Raising a lower bound a few operators at a time: two C–C σ bonds and one C–S π bond of the molecule S=C1CC1

The molecule C₃H₄S (SMILES S=C1CC1, with its heavy atoms numbered from the left). Bond lengths in Å: S–C2 1.59; C2–C3, C2–C4 1.46. We keep 6 electrons in 6 localized RHF/6-31G* orbitals, and freeze the other 32. Filled in the mean field: 1 = σ(C2–C3), 2 = σ(C2–C4), 3 = π(S–C2). Empty: 4 = π*(S–C2), 5 = σ*(C2–C3), 6 = σ*(C2–C4).

Let a_p and b_p remove an up and a down electron from orbital p, and E_pq = a_p†a_q + b_p†b_q. Then H = Σ h_pq E_pq + ½ Σ (pq|rs) (E_pq E_rs − δ_qr E_ps) is defined by these rounded integrals, with h_pq = h_qp and (pq|rs) = (qp|rs) = (rs|pq). Any others are set to zero. That can drop small repulsion integrals, apart from their mean field, which we add to h. With that and the rounding, this H is only a model of the active space. Energies are in millihartree.
h11 = −2911, h22 = −2911, h33 = −2044, h44 = −2138, h55 = −1953, h66 = −1953, h12 = −249, h15 = −268, h16 = −56, h25 = −56, h26 = −268, h34 = 431, h56 = −9
(11|11) = 695, (11|22) = 429, (11|33) = 312, (11|44) = 415, (11|55) = 629, (11|66) = 432, (22|22) = 695, (22|33) = 312, (22|44) = 415, (22|55) = 432, (22|66) = 629, (33|33) = 410, (33|44) = 400, (33|55) = 311, (33|66) = 311, (44|44) = 472, (44|55) = 415, (44|66) = 415, (55|55) = 621, (55|66) = 436, (66|66) = 621
(12|12) = 18, (13|13) = 10, (14|14) = 23, (15|15) = 150, (16|16) = 16, (23|23) = 10, (24|24) = 23, (25|25) = 16, (26|26) = 150, (34|34) = 112, (35|35) = 7, (36|36) = 7, (45|45) = 24, (46|46) = 24, (56|56) = 19
(11|12) = 26, (11|15) = 16, (11|16) = 29, (11|25) = 18, (11|26) = 74, (11|34) = −117, (11|56) = 24, (22|12) = 26, (22|15) = 74, (22|16) = 18, (22|25) = 29, (22|26) = 16, (22|34) = −117, (22|56) = 24, (33|12) = −4, (33|15) = 63, (33|16) = −4, (33|25) = −4, (33|26) = 63, (33|34) = 8, (33|56) = −6, (44|12) = 7, (44|15) = 95, (44|16) = 7, (44|25) = 7, (44|26) = 95, (44|34) = −72, (44|56) = 9, (55|12) = 22, (55|15) = 6, (55|16) = 23, (55|25) = 15, (55|26) = 80, (55|34) = −114, (55|56) = 21, (66|12) = 22, (66|15) = 80, (66|16) = 15, (66|25) = 23, (66|26) = 6, (66|34) = −114, (66|56) = 21
(12|15) = −3, (12|16) = 13, (12|25) = 13, (12|26) = −3, (12|34) = −7, (12|56) = 15, (13|14) = −14, (13|23) = 3, (13|24) = −6, (13|35) = 7, (13|36) = 2, (13|45) = −14, (13|46) = −6, (14|23) = −6, (14|24) = 10, (14|35) = −12, (14|36) = −5, (14|45) = 22, (14|46) = 11, (15|26) = 52, (15|34) = −36, (15|56) = 5, (16|25) = 12, (16|34) = −8, (16|56) = 15, (23|24) = −14, (23|35) = 2, (23|36) = 7, (23|45) = −6, (23|46) = −14, (24|35) = −5, (24|36) = −12, (24|45) = 11, (24|46) = 22, (25|34) = −8, (25|56) = 15, (26|34) = −36, (26|56) = 5, (34|56) = −12, (35|36) = 2, (35|45) = −12, (35|46) = −5, (36|45) = −5, (36|46) = −12, (45|46) = 11

E₀ is the lowest energy of this finite-basis H for N↑ = 3 up and N↓ = 3 down electrons. Write u_p = a_p†a_p and d_p = b_p†b_p for the occupations. ⟨H⟩ is linear in the moments, the expectation values of normal-ordered products, which make up the reduced density matrices (RDMs). As H is real, we can take the state to be real, so that a product and its adjoint have the same moment. We also average every state over exchanging up and down, so that ⟨d1⟩ = ⟨u1⟩ and so on. Minimizing ⟨H⟩ over all values of the moments that meet a chosen set of necessary conditions is a semidefinite program, and gives a lower bound (the variational 2-RDM method, or bootstrap).

The N-representability conditions that we impose are:
- Sum rules: ⟨(N↑ − 3)X⟩ = ⟨(N↓ − 3)X⟩ = 0, where X is 1, a_p†a_q or b_p†b_q.
- Box bounds: a product of occupations has a moment between 0 and 1, and any other moment is within ±0.5.
- ⟨A†A⟩ ≥ 0 for each single operator A that is a product of one or two creators or annihilators.
- The square O†O has ⟨O†O⟩ ≥ 0 for every real combination O of the operators in a chosen basis, so that their moment matrix ⟨A†B⟩ is positive semidefinite. It has a block for each way of changing N↑ and N↓, up to exchanging them: a†a (with b†b and 1), a†b, aa, ba, a†a†, a†b†, a and a†. Complete blocks give the P (pair), Q (hole pair) and G (particle–hole) conditions.

This H is small enough to diagonalize, so we do that first. To make a trial state, we take the main kets of the exact lowest state, and optimize and round their amplitudes. This trial state, which we don't normalize, gives an upper bound. In its kets, pq creates the singlet pair a_p†b_q† + a_q†b_p†, and pp creates a_p†b_p†.
ψ = 200|11 22 33⟩ − 34|11 22 44⟩ − 16|11 33 66⟩ − 16|22 33 55⟩ − 7|11 22 34⟩ − 3|11 23 46⟩ − 3|11 33 44⟩ + 3|11 44 66⟩ − 3|13 22 45⟩ − 3|15 26 33⟩ − 3|22 33 44⟩ + 3|22 44 55⟩ − 2|12 33 55⟩ + 2|12 33 56⟩ − 2|12 33 66⟩ + |11 26 34⟩ − |11 33 55⟩ + |11 33 56⟩ + |15 22 34⟩ + |15 26 44⟩ + |22 33 56⟩ − |22 33 66⟩ + |33 55 66⟩
Its energy is U ≈ −9848.185, and its correlation energy, counted from its first ket, is 52. The orbitals hold 1.98, 1.98, 1.94, 0.06, 0.02 and 0.02 electrons. By the gap we mean U minus the lower bound, and by a gain or loss a rise or fall of the lower bound. We also solve with complete blocks beforehand, and use that bound and E₀ to judge our progress and decide when to stop.

We start with these operators in the basis:
Complete blocks: a†a, a†b
The bound is then −9861.87.

At each step we look for single operators or small groups that would rule out the current minimizer, and shortlist them, mainly by cheap estimates that use ψ. We try each candidate by solving again, and keep the one that raises the bound most per operator. Those that we show or work through are picked afterwards: the winner, and a sample that favours large gains and violations. Choices are made before rounding, and ties or very near ties are broken arbitrarily. Gains, losses and computed bounds follow from the rounded gaps, so a very small gain or loss shows as zero. Moments, matrix entries, weights and other diagnostics are each rounded from unrounded values, so they can disagree in the last digits, or show as zero when small. Numbers are computed in floating point unless they are called proved. Proved bounds are rounded outwards, and the windows between them come from the printed numbers, as do percentages. By the minimizer we mean the optimal moments, taken near their analytic centre if they aren't unique.

The dual solution is a certificate: it writes ⟨H⟩ as the bound plus nonnegative terms, such as weighted squares. A term's slack is its value in ψ, so the slacks add up to the gap and show where the bound, or ψ, falls short. In a tight certificate, an operator's square can therefore have a large weight only if the operator nearly annihilates ψ. A certificate's split into squares isn't unique, so squares that we quote in different places can come from different splits.

Step 1. The gap is 13.68. We try 12 candidates, and show 8.
Terms with most slack, taking at most one from each block: the square of a4†a5 + a4†a6 + b4†b5 + b4†b6 + … with weight 38 has 1.8; the square of a1†b4 + a2†b4 − 0.63 a3†b5 − 0.63 a3†b6 + … with weight 62 has 1.0.
(a) The minimizer has ⟨a1†b1†b4a4⟩ = −0.09 (−0.01 in ψ; coefficient 46 in ⟨H⟩, counting every term with this moment) and ⟨a3†b3†b5a5⟩ = −0.07 (0.00 in ψ; coefficient 14 in ⟨H⟩). For A = a1†b1†, B = a3†b3†, C = a4†b4† and D = a5†b5†,
⟨A†A⟩ = 1 − 2⟨u1⟩ + ⟨u1d1⟩ = 0.010
⟨A†B⟩ = ⟨a1†b1†b3a3⟩ = 0.005, ⟨B†B⟩ = 1 − 2⟨u3⟩ + ⟨u3d3⟩ = 0.028
⟨A†C⟩ = ⟨a1†b1†b4a4⟩ = −0.093, ⟨B†C⟩ = ⟨a3†b3†b4a4⟩ = −0.173, ⟨C†C⟩ = 1 − 2⟨u4⟩ + ⟨u4d4⟩ = 0.96
⟨A†D⟩ = ⟨a1†b1†b5a5⟩ = −0.10, ⟨B†D⟩ = ⟨a3†b3†b5a5⟩ = −0.07, ⟨C†D⟩ = ⟨a4†b4†b5a5⟩ = 0.00, ⟨D†D⟩ = 1 − 2⟨u5⟩ + ⟨u5d5⟩ = 0.99
So O = A + B + 0.3C + 0.2D has ⟨O†O⟩ = −0.054, against 0.027 in ψ.
Adding a1†b1†, a3†b3†, a4†b4† and a5†b5† gains 2.01.
(b) The minimizer has ⟨a1†b5†b2a6⟩ = −0.0023 (−0.0001 in ψ; coefficient 48 in ⟨H⟩), ⟨a1†b5†b3a4⟩ = 0.0015 (0.0001 in ψ; coefficient −48 in ⟨H⟩), ⟨u1d5⟩ = 0.0008, ⟨u2d6⟩ = 0.0008, ⟨u3d4⟩ = 0.004 and ⟨a2†b6†b4a3⟩ = 0.0015. For O = b5a1 + b2a6 − 0.5 b3a4,
⟨O†O⟩ = ⟨u1d5⟩ + ⟨u2d6⟩ + 0.25⟨u3d4⟩ + 2⟨a1†b5†b2a6⟩ − ⟨a1†b5†b3a4⟩ − ⟨a2†b6†b4a3⟩ = 0.0008 + 0.0008 + 0.0010 − 0.0046 − 0.0015 − 0.0015 = −0.0050, against 0.0028 in ψ.
Adding b5a1, b3a4 and b2a6 gains 0.38.
Gains from other candidates: b5a1, b6a2, b4a3 and b1a5 → 0.47; b2a2, b3a3, b4a4 and b6a6 → 1.26; b6a2 and b1a5 → 0.20; b3a3, b4a4, b5a5 and b6a6 → 0.37; a1†b1†, a2†b2†, a3†b3† and a4†b4† → 1.47; a3†b3† and a4†b4† → 0.21.
We keep a1†b1†, a3†b3†, a4†b4† and a5†b5†. To see why a1†b1† and a5†b5† go together, note that a1†b1†|22 33 55⟩ = a5†b5†|11 22 33⟩. These kets have amplitudes −16 and 200 in ψ, so they cancel in a1†b1† + 0.08 a5†b5†. Its square averages to 0.00032 in ψ, against 0.0066 for a1†b1† alone. The new certificate has a5†b5† in the square of a1†b1† + 0.17 a3†b3† + 0.1 a5†b5† + 0.07 a4†b4†, with weight 330, and its cross terms with a5†b5† supply 65 of the coefficient 300 of ⟨a1†b1†b5a5⟩ in ⟨H⟩.

In tables, O combines the new operators, and perhaps some already in the basis, so that its square has a negative average at the minimizer.

Step 2. The gap is 11.67. We try 22 candidates, and show 9.
The off-diagonal moments that lower the minimizer's energy most, relative to ψ, are ⟨a2†b2†b6a6⟩ = −0.100 (−0.079 in ψ; coefficient 300 in ⟨H⟩), ⟨a1†b1†b5a5⟩ = −0.094 (−0.079 in ψ; coefficient 300 in ⟨H⟩) and ⟨a2†b2†b4a4⟩ = −0.09 (−0.01 in ψ; coefficient 46 in ⟨H⟩).
The minimizer has ⟨a3†b3†b4a4⟩ = −0.175 (−0.165 in ψ; coefficient 224 in ⟨H⟩) and ⟨a1†b5†b3a3⟩ = 0.0012 (0.0000 in ψ; coefficient 28 in ⟨H⟩). For A = a3†b3†, B = a1†b5† and C = a4†b4†,
⟨A†A⟩ = 1 − 2⟨u3⟩ + ⟨u3d3⟩ = 0.0321
⟨A†B⟩ = ⟨a1†b5†b3a3⟩ = 0.00115, ⟨B†B⟩ = 1 − ⟨u1⟩ − ⟨u5⟩ + ⟨u1d5⟩ = 0.0013
⟨A†C⟩ = ⟨a3†b3†b4a4⟩ = −0.1747, ⟨B†C⟩ = ⟨a1†b5†b4a4⟩ = 0.0007, ⟨C†C⟩ = 1 − 2⟨u4⟩ + ⟨u4d4⟩ = 0.962
So O = A − 0.7B + 0.18C has ⟨O†O⟩ = −0.00077, against 0.00092 in ψ.
Adding a1†b5† gains 0.03.
Other candidates:
add | O | ⟨O†O⟩ | in ψ | gain
b2a2, b3a3, b4a4 | b4a4 + 0.2 b3a3 + 0.1 b2a2 | −0.0064 | 0.0085 | 0.57
b6a2, b1a5 | b1a5 + 0.9 b6a2 | −0.0026 | 0.0023 | 0.20
a1†a5†, a3†a4† | a3†a4† − 0.8 a1†a5† | −0.0021 | 0.00051 | 0.09
a2†b2† | a3†b3† + 0.9 a2†b2† + 0.3 a4†b4† | −0.019 | 0.018 | 1.35
a2†b2†, a6†b6† | a2†b2† + 0.9 a3†b3† + 0.3 a4†b4† + 0.2 a6†b6† | −0.044 | 0.031 | 3.56
a3†b4† | a3†b4† − 0.9 a1†b1† − 0.1 a5†b5† − 0.07 a4†b4† | −0.0032 | 0.0022 | 0.06
a4†b3† | a4†b3† − 0.9 a1†b1† − 0.1 a5†b5† − 0.07 a4†b4† | −0.0032 | 0.0022 | 0.06
a6†b6† | a3†b3† + 0.2 a4†b4† + 0.07 a6†b6† | −0.0042 | 0.0058 | 1.72
We keep a2†b2† and a6†b6†. Note that a2†b2†|11 33 66⟩ = a6†b6†|11 22 33⟩. These kets have amplitudes −16 and 200 in ψ, so they cancel in a2†b2† + 0.08 a6†b6†. Its square averages to 0.00032 in ψ, against 0.0066 for a2†b2† alone. The new certificate has a6†b6† in the square of a2†b2† + 0.55 a1†b1† + 0.2 a3†b3† + 0.11 a6†b6† + …, with weight 231, and its cross terms with a6†b6† supply 50 of the coefficient 300 of ⟨a2†b2†b6a6⟩ in ⟨H⟩.

Step 3. The gap is 8.11. We try 20 candidates, and show 8.
Slack in each block or other part of the certificate, leaving out any that rounds to zero: box bounds 0.2, single operators 0.2, a†a 5.3, a†b 1.6, a†b† 0.8.
(a) The minimizer has ⟨a1†b2†b4a4⟩ = −0.04 (0.00 in ψ; coefficient 40 in ⟨H⟩). For A = a1†b2†, B = a3†b3† and C = a4†b4†,
⟨A†A⟩ = 1 − ⟨u1⟩ − ⟨u2⟩ + ⟨u1d2⟩ = 0.002
⟨A†B⟩ = ⟨a1†b2†b3a3⟩ = −0.0015, ⟨B†B⟩ = 1 − 2⟨u3⟩ + ⟨u3d3⟩ = 0.032
⟨A†C⟩ = ⟨a1†b2†b4a4⟩ = −0.036, ⟨B†C⟩ = ⟨a3†b3†b4a4⟩ = −0.175, ⟨C†C⟩ = 1 − 2⟨u4⟩ + ⟨u4d4⟩ = 0.96
So O = A + B + 0.2C has ⟨O†O⟩ = −0.015, against 0.0018 in ψ.
Adding a1†b2† gains 0.40.
(b) The minimizer has ⟨a1†b2†b4a4⟩ = −0.04 (0.00 in ψ; coefficient 40 in ⟨H⟩). For A = a2†b1†, B = a3†b3† and C = a4†b4†,
⟨A†A⟩ = 1 − ⟨u1⟩ − ⟨u2⟩ + ⟨u1d2⟩ = 0.002
⟨A†B⟩ = ⟨a1†b2†b3a3⟩ = −0.0015, ⟨B†B⟩ = 1 − 2⟨u3⟩ + ⟨u3d3⟩ = 0.032
⟨A†C⟩ = ⟨a1†b2†b4a4⟩ = −0.036, ⟨B†C⟩ = ⟨a3†b3†b4a4⟩ = −0.175, ⟨C†C⟩ = 1 − 2⟨u4⟩ + ⟨u4d4⟩ = 0.96
So O = A + B + 0.2C has ⟨O†O⟩ = −0.015, against 0.0018 in ψ.
Adding a2†b1† gains 0.40.
(c) The minimizer has ⟨a1†a5†a6a2⟩ = −0.0013 (−0.0002 in ψ; coefficient 12 in ⟨H⟩), ⟨u1u5⟩ = 0 and ⟨u2u6⟩ = 0. For O = a5a1 + a6a2,
⟨O†O⟩ = ⟨u1u5⟩ + ⟨u2u6⟩ + 2⟨a1†a5†a6a2⟩ = 0.0000 + 0.0000 − 0.0026 = −0.0026, against 0.00052 in ψ.
Adding a5a1 and a6a2 gains 0.20.
Gains from other candidates: b1a5 and b2a6 → 0.16; a2†b6† → 0.02; a3†b4† → 0.12; a4†b3† → 0.12; a5†b1† → 0.02.
We keep a1†b2†, which puts a pair into σ(C2–C3) and σ(C2–C4). Since a1†b2† puts an electron into the nearly full σ(C2–C3), it nearly annihilates ψ, and its square averages to only 0.0009 there. The new certificate has a1†b2† in the square of a1†b1† + a2†b2† + 0.4 a1†b2† + 0.13 a4†b4† + …, with weight 173, and its cross terms with a1†b2† supply 18 of the coefficient 40 of ⟨a1†b2†b4a4⟩ in ⟨H⟩.

Step 4. The gap is 7.71. We try 37 candidates.
Terms with most slack: the square of a1†a3 + a2†a3 + b1†b3 + b2†b3 + … with weight 41 has 1.2; the square of a1†b1† + a2†b2† + 0.54 a3†b3† + 0.41 a1†b2† + … with weight 154 has 0.8.
Off the diagonal, the energy is lowered most by ⟨a3†a4⟩ = −0.0298 (−0.0277 in ψ; coefficient 1724 in ⟨H⟩), ⟨a1†b1†b5a5⟩ = −0.090 (−0.079 in ψ; coefficient 300 in ⟨H⟩) and ⟨a2†b2†b6a6⟩ = −0.090 (−0.079 in ψ; coefficient 300 in ⟨H⟩).
As a check, we then solve for each operator not yet in block a†b†, with these gains: a1†b3† → 0.00; a1†b4† → 0.00; a1†b5† → 0.03; a1†b6† → 0.00; a2†b1† → 0.02; a2†b3† → 0.00; a2†b4† → 0.00; a2†b5† → 0.00; a2†b6† → 0.03; a3†b1† → 0.00; a3†b2† → 0.00; a3†b4† → 0.16; a3†b5† → 0.00; a3†b6† → 0.00; a4†b1† → 0.00; a4†b2† → 0.00; a4†b3† → 0.16; a4†b5† → 0.00; a4†b6† → 0.00; a5†b1† → 0.03; a5†b2† → 0.00; a5†b3† → 0.00; a5†b4† → 0.00; a5†b6† → 0.00; a6†b1† → 0.00; a6†b2† → 0.03; a6†b3† → 0.00; a6†b4† → 0.00; a6†b5† → 0.00.
The best of these is also the best of our candidates. We keep a3†b4†, which puts a pair into π(S–C2) and π*(S–C2). Since a3†b4† puts an electron into the nearly full π(S–C2), it nearly annihilates ψ, and its square averages to only 0.0020 there. The new certificate has a3†b4† in the square of a3†b4† + 0.72 a3†b3† − 0.11 a1†b1† + 0.09 a4†b4† + …, with weight 109, and its cross terms with a3†b4† supply −24 of the coefficient −56 of ⟨a1†b1†b4a3⟩ in ⟨H⟩.

Step 5. The gap is 7.55. We try 36 candidates, and show 7.
Gains from some candidates: a5a1 and a6a2 → 0.21; a5a1, a6a2 and a4a3 → 0.26; a5a1 and a4a3 → 0.04; b5a1 and b6a2 → 0.16; b1a5 and b2a6 → 0.16; a1†a5†, a2†a6† and a3†a4† → 0.11; a1†b5† → 0.05.
A larger group can help where its members can't. So when progress is slow, we may also add many of a block's operators at once, and repeatedly drop those that the certificate needs least. Of the groups along the way that are small enough for one step (never over 14) and keep over 15% of the gain that the pruning starts with, we take the one that gains most per operator. Blocks that are hardly violated or lack fewer than four operators are left out. A dash means that the operators added gain too little to be worth pruning, or that pruning left no such group.
block | lowest eigenvalue if complete | missing operators | gain from all | group left by pruning | its gain | per operator
aa | −0.0026 | 15 | 0.46 | a5a1, a6a1, a6a2 | 0.32 | 0.11
ba | −0.014 | 36 | 1.61 | b1a1, b2a2, b3a3, b3a4, b4a4, b1a5, b5a5, b2a6, b6a6 | 1.07 | 0.12
a†a† | −0.0025 | 15 | 0.25 | – | – | –
a†b† | −0.0040 | 28 | 0.24 | – | – | –
We keep b1a1, b2a2, b3a3, b3a4, b4a4, b1a5, b5a5, b2a6 and b6a6.

Step 6. The gap is 6.48. We try 47 candidates, and show 13.
(a) The minimizer has ⟨a2†a6†a4a3⟩ = 0.0022 (0.0002 in ψ; coefficient −8 in ⟨H⟩), ⟨a1†a5†a4a3⟩ = 0.0021 (0.0002 in ψ; coefficient −8 in ⟨H⟩), ⟨a1†a5†a6a2⟩ = −0.0016 (−0.0002 in ψ; coefficient 12 in ⟨H⟩), ⟨u1u5⟩ = 0, ⟨u2u6⟩ = 0 and ⟨u3u4⟩ = 0.001. For O = a5a1 + a6a2 − 0.9 a4a3,
⟨O†O⟩ = ⟨u1u5⟩ + ⟨u2u6⟩ + 0.81⟨u3u4⟩ + 2⟨a1†a5†a6a2⟩ − 1.8⟨a1†a5†a4a3⟩ − 1.8⟨a2†a6†a4a3⟩ = 0.0000 + 0.0000 + 0.0008 − 0.0032 − 0.0038 − 0.0040 = −0.0102, against 0.0004 in ψ.
Adding a5a1, a6a2 and a4a3 gains 0.53.
(b) The minimizer has ⟨u3d3⟩ = 0.963 (0.967 in ψ) and ⟨a3†b3†b4a4⟩ = −0.173 (−0.165 in ψ; coefficient 224 in ⟨H⟩). For A = a3†b3†, B = a4†b4† and C = a5†b6†,
⟨A†A⟩ = 1 − 2⟨u3⟩ + ⟨u3d3⟩ = 0.03097
⟨A†B⟩ = ⟨a3†b3†b4a4⟩ = −0.1725, ⟨B†B⟩ = 1 − 2⟨u4⟩ + ⟨u4d4⟩ = 0.963
⟨A†C⟩ = ⟨a3†b3†b6a5⟩ = −0.0183, ⟨B†C⟩ = ⟨a4†b4†b6a5⟩ = 0.000, ⟨C†C⟩ = 1 − ⟨u5⟩ − ⟨u6⟩ + ⟨u5d6⟩ = 0.98
So O = A + 0.18B + 0.02C has ⟨O†O⟩ = −0.00027, against 0.00052 in ψ.
Adding a5†b6† gains 0.05.
(c) The minimizer has ⟨u1u5⟩ = 0 and ⟨u2u6⟩ = 0. For O = a5a1 + a6a2,
⟨O†O⟩ = ⟨u1u5⟩ + ⟨u2u6⟩ + 2⟨a1†a5†a6a2⟩ = 0.0000 + 0.0000 − 0.0032 = −0.0032, against 0.00052 in ψ.
Adding a5a1 and a6a2 gains 0.35.
Gains from other candidates: a6a1 and a6a2 → 0.03; a5a2 and a6a2 → 0.04; b2a1 → 0.01; b6a2 → 0.04; b6a5 → 0.08; b5a6 → 0.08; a1†a5†, a2†a6† and a3†a4† → 0.38; a1†b6† → 0.03; a4†b3† → 0.01; a5†b1† → 0.02.
We keep a5a1, a6a2 and a4a3. The new certificate has a4a3 in the square of a6a2 + 0.98 a5a1 − 0.3 a4a3, with weight 162.

At step 4 we also tried adding many operators at once and pruning them, but got no better small group. With 20 operators added, the bound is −9854.14 and the gap is 5.95. We stop here, because little is left to gain in this way.

Gains from completing one block: aa → 0.16; ba → 0.59; a†a† → 0.16; a†b† → 0.30.
Completing every block, which gives all of P, Q and G, would leave a gap of 5.11. Adding the T1 and T2 conditions as well, ⟨O†O + OO†⟩ ≥ 0 for every cubic O, would leave 0.836.

A cheaper search takes the candidate with the highest score per operator at each step, without trying the others. Let −v be the lowest eigenvalue that the candidate's block would have at the minimizer, and s the average in ψ of that eigenvector's square. From the same start, each score picks up to 17 operators, and stops sooner if it finds no candidate that fits. These are its picks, and the gap after each:
By the violation v: a1†b1†, a3†b3†, a4†b4† and a5†b5† → 11.67; a2†b2† and a6†b6† → 8.11; a1†b2† → 7.71; a3†b4† → 7.55; a1†b5† and a2†b6† → 7.40; b1a1, b3a3, b4a4 and b5a5 → 7.17; b2a2 and b6a6 → 6.71; b4a3 → 6.63.
By the relative violation v/(v + s): a3†b3† and a4†b4† → 13.47; a1†b1† → 12.81; a5†b5† → 11.67; a3†b4† → 11.61; a1†b5† → 11.53; a2†b6† → 11.35; a4†b3† → 11.30; a2†b2† → 9.87; a2†b1† → 9.54; a6†b6† → 7.38; a5a1 and a6a2 → 7.14; a4a3 → 7.06; a5a2 → 6.94; a6a1 → 6.86; a6†b5† → 6.86.
By their product v²/(v + s): a1†b1†, a3†b3†, a4†b4† and a5†b5† → 11.67; a2†b2† and a6†b6† → 8.11; a1†b2† → 7.71; a3†b4† → 7.55; a1†b5† and a2†b6† → 7.40; b1a1, b3a3, b4a4 and b5a5 → 7.17; b2a2 and b6a6 → 6.71; b4a3 → 6.63.
The search above, which also added many operators at once and pruned them, left 6.48 after 17 operators.

The sum-of-squares certificate for the conditions that we chose, rounded to rational numbers and verified in exact arithmetic, proves E₀ ≥ −9854.14. These are some of its main squares:
weight | operator | slack
524 | b2†b6 + 0.57 a2†a6 − 0.18 u6 + 0.32 + … | 0.3
518 | a1†a5 + 0.56 b1†b5 + 0.2 d4 − 0.6 + … | 0.3
446 | u2 + 0.97 u6 + 0.59 d6 − 2.37 + … | 0.2
345 | a2†a6 − 0.17 d6 − 0.15 d2 + 0.19 + … | 0.1
284 | d2 + 0.94 d6 + 0.51 d3 − 1.49 + … | 0.1
182 | a3†b3† + 0.4 a3†b4† + 0.18 a4†b4† + 0.17 a1†b1† + … | 0.1
Note that u2|11 22 33⟩ = |11 22 33⟩. So this ket of ψ is annihilated by u2 − 1. Its square averages to 0.008 in ψ, against 1.0 for u2 alone.

With the trial state, we have proved −9854.14 ≤ E₀ ≤ −9848.18, a window of 5.96, or 11% of ψ's correlation energy. Our earlier diagonalization gave E₀ ≈ −9848.97, so the lower bound is off by 5.17 and the upper by 0.79.